Kerr modes with hopping on a pentagon

The a are boson annihilation operators, with no limit on the numbers n = a†a. Enclose the lowest eigenvalue E₀ of
  (a) H = 4a₁†a₁ + 4a₂†a₂ + 4a₃†a₃ + 4a₄†a₄ + 4a₅†a₅ + a₁†²a₁² + a₂†²a₂² + a₃†²a₃² + a₄†²a₄² + a₅†²a₅² − (12a₁ + 12a₂ + 12a₃ + 12a₄ + 12a₅ + 4a₂†a₁ + 4a₅†a₁ + 4a₃†a₂ + 4a₄†a₃ + 4a₅†a₄ + h.c.)
  (b) H = −2a₁†a₁ − 2a₂†a₂ − 2a₃†a₃ − 2a₄†a₄ − 2a₅†a₅ + a₁†²a₁² + a₂†²a₂² + a₃†²a₃² + a₄†²a₄² + a₅†²a₅² − (4a₁ + 4a₂ + 4a₃ + 4a₄ + 4a₅ + a₂†a₁ + a₅†a₁ + a₃†a₂ + a₄†a₃ + a₅†a₄ + h.c.)
  (c) H = −2a₁†a₁ − 2a₂†a₂ − 2a₃†a₃ − 2a₄†a₄ − 2a₅†a₅ + a₁†²a₁² + a₂†²a₂² + a₃†²a₃² + a₄†²a₄² + a₅†²a₅² − (3a₁ + 3a₂ + 3a₃ + 3a₄ + 3a₅ + 6a₂†a₁ + 6a₅†a₁ + 6a₃†a₂ + 6a₄†a₃ + 6a₅†a₄ + h.c.)
  (d) H = a₁†²a₁² + a₂†²a₂² + a₃†²a₃² + a₄†²a₄² + a₅†²a₅² − (6a₁ + 6a₂ + 6a₃ + 6a₄ + 6a₅ + 2a₂†a₁ + 2a₅†a₁ + 2a₃†a₂ + 2a₄†a₃ + 2a₅†a₄ + h.c.)

(a) With |A|² = A†A, put each term that changes the n's into a square:
  4|a₁ − a₂|² = 4a₁†a₁ + 4a₂†a₂ − (4a₂†a₁ + h.c.)
  4|a₁ − a₅|² = 4a₁†a₁ + 4a₅†a₅ − (4a₅†a₁ + h.c.)
  4|a₂ − a₃|² = 4a₂†a₂ + 4a₃†a₃ − (4a₃†a₂ + h.c.)
  4|a₃ − a₄|² = 4a₃†a₃ + 4a₄†a₄ − (4a₄†a₃ + h.c.)
  4|a₄ − a₅|² = 4a₄†a₄ + 4a₅†a₅ − (4a₅†a₄ + h.c.)
  6|−2 + a₁|² = 24 + 6a₁†a₁ − (12a₁ + h.c.)
  6|−2 + a₂|² = 24 + 6a₂†a₂ − (12a₂ + h.c.)
  6|−2 + a₃|² = 24 + 6a₃†a₃ − (12a₃ + h.c.)
  6|−2 + a₄|² = 24 + 6a₄†a₄ − (12a₄ + h.c.)
  6|−2 + a₅|² = 24 + 6a₅†a₅ − (12a₅ + h.c.)
Since a†²a² = n(n − 1), what is left is −120 and a function of each whole number n:
  n₁(n₁ − 1) − 10n₁ ≥ −30, at n₁ = 5
  n₂(n₂ − 1) − 10n₂ ≥ −30, at n₂ = 5
  n₃(n₃ − 1) − 10n₃ ≥ −30, at n₃ = 5
  n₄(n₄ − 1) − 10n₄ ≥ −30, at n₄ = 5
  n₅(n₅ − 1) − 10n₅ ≥ −30, at n₅ = 5
The squares are nonnegative, so adding all this gives E₀ ≥ −270.

For an upper bound, take coherent states with α = (2.2, 2.2, 2.2, 2.2, 2.2), which replace each a and a† by its α. Then ⟨H⟩ = 4·4.84 + 4·4.84 + 4·4.84 + 4·4.84 + 4·4.84 + 23.4256 + 23.4256 + 23.4256 + 23.4256 + 23.4256 − 24·2.2 − 24·2.2 − 24·2.2 − 24·2.2 − 24·2.2 − 8·4.84 − 8·4.84 − 8·4.84 − 8·4.84 − 8·4.84 = −243.672.

Hence −270 ≤ E₀ ≤ −243.672, a gap of 11% of the trial energy's depth below the vacuum (at 0).

(b) Take
  |a₁ − a₂|² = a₁†a₁ + a₂†a₂ − (a₂†a₁ + h.c.)
  |a₁ − a₅|² = a₁†a₁ + a₅†a₅ − (a₅†a₁ + h.c.)
  |a₂ − a₃|² = a₂†a₂ + a₃†a₃ − (a₃†a₂ + h.c.)
  |a₃ − a₄|² = a₃†a₃ + a₄†a₄ − (a₄†a₃ + h.c.)
  |a₄ − a₅|² = a₄†a₄ + a₅†a₅ − (a₅†a₄ + h.c.)
  2|−2 + a₁|² = 8 + 2a₁†a₁ − (4a₁ + h.c.)
  2|−2 + a₂|² = 8 + 2a₂†a₂ − (4a₂ + h.c.)
  2|−2 + a₃|² = 8 + 2a₃†a₃ − (4a₃ + h.c.)
  2|−2 + a₄|² = 8 + 2a₄†a₄ − (4a₄ + h.c.)
  2|−2 + a₅|² = 8 + 2a₅†a₅ − (4a₅ + h.c.)
What is left is −40 and
  n₁(n₁ − 1) − 6n₁ ≥ −12, at n₁ = 3
  n₂(n₂ − 1) − 6n₂ ≥ −12, at n₂ = 3
  n₃(n₃ − 1) − 6n₃ ≥ −12, at n₃ = 3
  n₄(n₄ − 1) − 6n₄ ≥ −12, at n₄ = 3
  n₅(n₅ − 1) − 6n₅ ≥ −12, at n₅ = 3
So E₀ ≥ −100.

For an upper bound, take coherent states with α = (1.8, 1.8, 1.8, 1.8, 1.8). Then ⟨H⟩ = −2·3.24 − 2·3.24 − 2·3.24 − 2·3.24 − 2·3.24 + 10.4976 + 10.4976 + 10.4976 + 10.4976 + 10.4976 − 8·1.8 − 8·1.8 − 8·1.8 − 8·1.8 − 8·1.8 − 2·3.24 − 2·3.24 − 2·3.24 − 2·3.24 − 2·3.24 = −84.312.

Hence −100 ≤ E₀ ≤ −84.312, a gap of 19% of the trial energy's depth below the vacuum (at 0).

(c) Take
  6|a₁ − a₂|² = 6a₁†a₁ + 6a₂†a₂ − (6a₂†a₁ + h.c.)
  6|a₁ − a₅|² = 6a₁†a₁ + 6a₅†a₅ − (6a₅†a₁ + h.c.)
  6|a₂ − a₃|² = 6a₂†a₂ + 6a₃†a₃ − (6a₃†a₂ + h.c.)
  6|a₃ − a₄|² = 6a₃†a₃ + 6a₄†a₄ − (6a₄†a₃ + h.c.)
  6|a₄ − a₅|² = 6a₄†a₄ + 6a₅†a₅ − (6a₅†a₄ + h.c.)
  |−3 + a₁|² = 9 + a₁†a₁ − (3a₁ + h.c.)
  |−3 + a₂|² = 9 + a₂†a₂ − (3a₂ + h.c.)
  |−3 + a₃|² = 9 + a₃†a₃ − (3a₃ + h.c.)
  |−3 + a₄|² = 9 + a₄†a₄ − (3a₄ + h.c.)
  |−3 + a₅|² = 9 + a₅†a₅ − (3a₅ + h.c.)
What is left is −45 and
  n₁(n₁ − 1) − 15n₁ ≥ −64, at n₁ = 8
  n₂(n₂ − 1) − 15n₂ ≥ −64, at n₂ = 8
  n₃(n₃ − 1) − 15n₃ ≥ −64, at n₃ = 8
  n₄(n₄ − 1) − 15n₄ ≥ −64, at n₄ = 8
  n₅(n₅ − 1) − 15n₅ ≥ −64, at n₅ = 8
So E₀ ≥ −365.

For an upper bound, take coherent states with α = (2.8, 2.8, 2.8, 2.8, 2.8). Then ⟨H⟩ = −2·7.84 − 2·7.84 − 2·7.84 − 2·7.84 − 2·7.84 + 61.4656 + 61.4656 + 61.4656 + 61.4656 + 61.4656 − 6·2.8 − 6·2.8 − 6·2.8 − 6·2.8 − 6·2.8 − 12·7.84 − 12·7.84 − 12·7.84 − 12·7.84 − 12·7.84 = −325.472.

Hence −365 ≤ E₀ ≤ −325.472, a gap of 12% of the trial energy's depth below the vacuum (at 0).

(d) Take
  2|a₁ − a₂|² = 2a₁†a₁ + 2a₂†a₂ − (2a₂†a₁ + h.c.)
  2|a₁ − a₅|² = 2a₁†a₁ + 2a₅†a₅ − (2a₅†a₁ + h.c.)
  2|a₂ − a₃|² = 2a₂†a₂ + 2a₃†a₃ − (2a₃†a₂ + h.c.)
  2|a₃ − a₄|² = 2a₃†a₃ + 2a₄†a₄ − (2a₄†a₃ + h.c.)
  2|a₄ − a₅|² = 2a₄†a₄ + 2a₅†a₅ − (2a₅†a₄ + h.c.)
  3|−2 + a₁|² = 12 + 3a₁†a₁ − (6a₁ + h.c.)
  3|−2 + a₂|² = 12 + 3a₂†a₂ − (6a₂ + h.c.)
  3|−2 + a₃|² = 12 + 3a₃†a₃ − (6a₃ + h.c.)
  3|−2 + a₄|² = 12 + 3a₄†a₄ − (6a₄ + h.c.)
  3|−2 + a₅|² = 12 + 3a₅†a₅ − (6a₅ + h.c.)
What is left is −60 and
  n₁(n₁ − 1) − 7n₁ ≥ −16, at n₁ = 4
  n₂(n₂ − 1) − 7n₂ ≥ −16, at n₂ = 4
  n₃(n₃ − 1) − 7n₃ ≥ −16, at n₃ = 4
  n₄(n₄ − 1) − 7n₄ ≥ −16, at n₄ = 4
  n₅(n₅ − 1) − 7n₅ ≥ −16, at n₅ = 4
So E₀ ≥ −140.

For an upper bound, take coherent states with α = (2, 2, 2, 2, 2). Then ⟨H⟩ = 16 + 16 + 16 + 16 + 16 − 12·2 − 12·2 − 12·2 − 12·2 − 12·2 − 4·4 − 4·4 − 4·4 − 4·4 − 4·4 = −120.

Hence −140 ≤ E₀ ≤ −120, a gap of 17% of the trial energy's depth below the vacuum (at 0).